Spectral gap of a quantum graph with 13 vertices and 19 wires

The wires are AC, AD, AE, BG, BK, CF, CL, DH, EF, EG, FI, HI, JM of length 1; AB, DE, FH, GI, GJ, IJ of length 2. The Hamiltonian is −d²/dx², with ψ continuous and outgoing slopes that add up to zero at each vertex, so λ₁ = 0. Bound the gap λ₂. Which wire's length matters most?

Bounds are rounded outwards (lower ones down, upper ones up). Percentages and ratios come from the printed bounds.

Cutting BK, CL or JM disconnects the graph, so rearrangement compares it only with an interval of the same length 25 (Nicaise): λ₂ ≥ π²/625 ≥ 0.0157.

From above, take ψ linear on each wire, with A = −3, B = 0, C = −4, D = −3, E = −2, F = −2, G = 2, H = −2, I = 1, J = 9, K = 0, L = −5, M = 11.

wire | ℓ | ∫ψ′² | ∫ψ | ∫ψ²
AB | 2 | 9/2 | −3 | 6
AC | 1 | 1 | −7/2 | 37/3
AD | 1 | 0 | −3 | 9
AE | 1 | 1 | −5/2 | 19/3
BG | 1 | 4 | 1 | 4/3
BK | 1 | 0 | 0 | 0
CF | 1 | 4 | −3 | 28/3
CL | 1 | 1 | −9/2 | 61/3
DE | 2 | 1/2 | −5 | 38/3
DH | 1 | 1 | −5/2 | 19/3
EF | 1 | 0 | −2 | 4
EG | 1 | 16 | 0 | 4/3
FH | 2 | 0 | −4 | 8
FI | 1 | 9 | −1/2 | 1
GI | 2 | 1/2 | 3 | 14/3
GJ | 2 | 49/2 | 11 | 206/3
HI | 1 | 9 | −1/2 | 1
IJ | 2 | 32 | 10 | 182/3
JM | 1 | 4 | 10 | 301/3
all | 25 | 112 | 1 | 1000/3

With its mean removed, λ₂ ≤ 112/(1000/3 − 1²/25) = 1200/3571 ≤ 0.3361.

On all such functions, ∫ψ′² − 0.33∫ψ² has the diagonal (2.95, 2.06, 2.67, 2.06, 2.95, 2.95, 2.34, 2.06, 2.34, 1.45, 0.89, 0.89, 0.89) and the off-diagonals −1.055 for ℓ = 1 and −0.61 for ℓ = 2. Of its pivots 2.95, 1.93, 2.27, 1.59, 1.74, 1.36, −0.087, 32.1, 4.86, 1.42, 0.319, 0.445, 0.0090, one is negative, so these functions' gap exceeds 0.33. The rest of a general ψ vanishes at the vertices, adds its energy without a cross term, and costs at least π²/4. By Cauchy–Schwarz, 1/λ₂ ≤ 1/0.33 + 4/π², so λ₂ ≥ 0.2910. Dividing the wires into equal elements, the same two arguments give:

length | nodes | lower | upper | width/upper | time
1 | 19 | 0.310 | 0.321 | 3.4% | 1 ms
1/2 | 44 | 0.3123 | 0.3148 | 0.79% | 2 ms
1/4 | 94 | 0.31263 | 0.31326 | 0.20% | 5 ms
1/8 | 194 | 0.31272 | 0.31288 | 0.051% | 20 ms

On a wire of length ℓ, a solution of energy k² is fixed by its end values, which allows an exact count. The number of levels below k² is Σ⌊kℓ/π⌋ plus the number of negative Gaussian pivots of the vertex matrix with diagonal Σ cot kℓ and off-diagonals −1/sin kℓ.

Here every kℓ is below π, so only the pivots count.

k | pivots, A to M | count
0.55923 | 5.28, 3.45, 4.07, 2.84, 3.08, 2.43, −0.236, 39.4, 8.51, 2.51, 0.576, 0.801, 6.6×10⁻⁵ | 1
0.55925 | 5.28, 3.45, 4.07, 2.84, 3.08, 2.43, −0.237, 39.3, 8.51, 2.51, 0.576, 0.801, −6.7×10⁻⁵ | 2

The count alone gives 0.312738 ≤ λ₂ ≤ 0.312761, and its lower bound is 20 times the first one.

Shortening a wire cannot lower λ₂. Here each in turn loses a length of 1/2.

wire | trial ψ at its vertices | new λ₂ ≥ | new λ₂ ≤ | change of midpoint
IJ | 1, 9 | 0.35516 | 0.35517 | +14%
GJ | 2, 9 | 0.35274 | 0.35275 | +13%
EG | −2, 2 | 0.33254 | 0.33255 | +6.3%
AB | −3, 0 | 0.31809 | 0.31810 | +1.7%
FI | −2, 1 | 0.33049 | 0.33050 | +5.7%
HI | −2, 1 | 0.32533 | 0.32534 | +4.0%
BG | 0, 2 | 0.31831 | 0.31832 | +1.8%
CF | −4, −2 | 0.32147 | 0.32148 | +2.8%
JM | 9, 11 | 0.35922 | 0.35923 | +15%
AC | −3, −4 | 0.31881 | 0.31882 | +1.9%
AE | −3, −2 | 0.31888 | 0.31889 | +2.0%
CL | −4, −5 | 0.31995 | 0.31996 | +2.3%
DE | −3, −2 | 0.31675 | 0.31676 | +1.3%
DH | −3, −2 | 0.31868 | 0.31869 | +1.9%
GI | 2, 1 | 0.31386 | 0.31387 | +0.36%
AD | −3, −3 | 0.31740 | 0.31741 | +1.5%
BK | 0, 0 | 0.31282 | 0.31283 | +0.02%
EF | −2, −2 | 0.31451 | 0.31452 | +0.56%
FH | −2, −2 | 0.31454 | 0.31455 | +0.57%

Among these, the largest rise is 15%, for JM.